Rotational levels of ²⁰⁸Pb⁸⁰Se up to J = 80

For the ¹Σ⁺ state of ²⁰⁸Pb⁸⁰Se, let ρ = r/(2.429 Å) > 0 be the scaled bond length and z = 1 − 1/ρ. At rotational quantum number J, in cm⁻¹,

H_J = 0.04949(−d²/dρ² + J(J + 1)/ρ²) + V, V = 402800z² − 487000z³ − 629000z⁴ − 906000z⁵ + 29000000z⁶.

The constant B = 0.04949 belongs to the reduced mass 57.732 u. V was fitted to CCSD(T)/def2-TZVPP energies from 2.20 to 2.75 Å (rms error 2 cm⁻¹ about its unrounded minimum) and made to keep a single well outside that range; the rounded numbers define H_J.

Bound the lowest eigenvalue E(J) for J ≤ 80, and the rotational constant B₀ = 0.04949⟨1/ρ²⟩ of the J = 0 state. All claims are about this model, not about experiment.

Bounds, including the coefficients of linear ones, the range of B₀'s percentage change and any figure marked "at least", are rounded outwards (lower ones down, upper ones up). Gaps and percentages come from the printed numbers.

By Sturm's theorem V ≥ 319500(z − 0.00012)² − 0.03 for all z < 1. The right side is Kratzer's potential, 319500/ρ² − 638923.3/ρ + 319423.3. Its 1/ρ² term joins the centrifugal one, leaving a Coulomb problem at any J. With g = 319500/0.04949 = 6455849.67 and n = ½ + √(g + (J + ½)²),

E(J) ≥ 319500·0.99988²·(1 − g/n²) − 0.03.

At J = 0, n = 2541.336460 and E ≥ 125.6; at J = 80, n = 2542.611311 and E ≥ 445.7. The curve 320000(z − 0.0003)² − 1, also under V and with its own g = 6465952.72, gives a lower bound β on the next level when n is raised by 1.

Trial functions ρ^p exp(−bρ) have rational moments. For J = 0 take p = 2851.9 and b = 2850, so that (5703.8 − k)⟨zᵏ⁺¹⟩ = (3.8 − 2k)⟨zᵏ⟩ + k⟨zᵏ⁻¹⟩ and ⟨z⟩ = 0.000666, ⟨z²⟩ = 0.000175563, ⟨z³⟩ = 2.275×10⁻⁷, ⟨z⁴⟩ = 9.23×10⁻⁸, ⟨z⁵⟩ = 9.17×10⁻¹¹ and ⟨z⁶⟩ = 8.09×10⁻¹¹. The kinetic energy is 0.04949·2850²/5702.8 = 70.4886 and ⟨V⟩ = 70.7167 − 0.1108 − 0.0581 − 0.0001 + 0.0023. The sum ε, rounded up below, is an upper bound, and with the variance σ² Temple's lower bound is ε − σ²/(β − ε).

J | Kratzer's bound | p | b | ε | σ² | β | Temple's bound
0 | 125.6 | 2851.9 | 2850 | 141.039 | 7.71 | 375.9 | 141.005
20 | 146.4 | 2852.06 | 2850 | 161.800 | 7.71 | 396.7 | 161.766
40 | 206.7 | 2849.5 | 2847 | 222.092 | 7.74 | 456.9 | 222.058
60 | 306.5 | 2848.2 | 2845 | 321.880 | 7.75 | 556.5 | 321.846
80 | 445.7 | 2844.2 | 2840 | 461.105 | 7.87 | 695.6 | 461.071

At J = 80 the gap between the bounds, relative to the rotational energy 320.1, is 4.8% with Kratzer's curve (200 ms) and 0.011% with Temple's (70 ms, given β). Mixing in the powers ρ^(p−2) to ρ^(p+2) gives [461.095645, 461.095652], or 2.2×10⁻⁶% (5 ms, given β, p and b), and with ρ^(p−4) to ρ^(p+4) the gap is 3.1×10⁻⁷% (6 ms). Those nine functions give 141.029516 ≤ E(0) ≤ 141.029517, 161.790049 ≤ E(20) ≤ 161.790050, 222.082265 ≤ E(40) ≤ 222.082266, 321.870492 ≤ E(60) ≤ 321.870493 and 461.095650 ≤ E(80) ≤ 461.095651.

H_J is linear in λ = J(J + 1), so E is a minimum of linear functions and concave in λ. It lies above the chord from λ = 0 to 6480, and below the line given by the J = 0 trial function, whose ⟨1/ρ²⟩ is 5700²/(5703.8·5702.8). For all 81 values of J at once,

141.029 + 0.0493929λ ≤ E(J) ≤ 141.039 + 0.0494328λ.

At J = 40 (λ = 1640) this reads 222.033356 ≤ E ≤ 222.108792. The chord loses 0.049 there, against 15 for Kratzer's curve.

B₀ is the slope at λ = 0, so it lies between the slopes of the chords on either side. The operator is just as well defined for the unphysical λ = ±¼. Thirteen functions give E ≥ 141.01715884615 at λ = −¼, E ≤ 141.02951694581 at 0 and E ≥ 141.04187504469 at ¼, so 0.0494323955 ≤ B₀ ≤ 0.0494323987. Zero-point motion thus changes the rotational constant of ²⁰⁸Pb⁸⁰Se by −0.1164% to −0.1163%. Dunham's first-order estimate, with ω = 2√(0.04949·402800) and a₁ = −487000/402800 − 2, is B + 3B²(1 + a₁)/ω = 0.049432519, too high by at least 1.2×10⁻⁷.

Concavity also makes the rigid rotor E(0) + B₀λ an upper bound. Its certified excess, beside the usual centrifugal estimate (0.04949²/402800)λ², is:

J | excess | estimate
20 | [0.0010721, 0.0010755] | 0.00107262
40 | [0.0163786, 0.0163859] | 0.0163543
60 | [0.081590, 0.081605] | 0.081453
80 | [0.255787, 0.255811] | 0.255326

At J = 80 the estimate is too low by at least 0.00046.

Gaps and ratios use the printed bounds unless stated. Intermediate decimals and uncertified values are each rounded from full precision.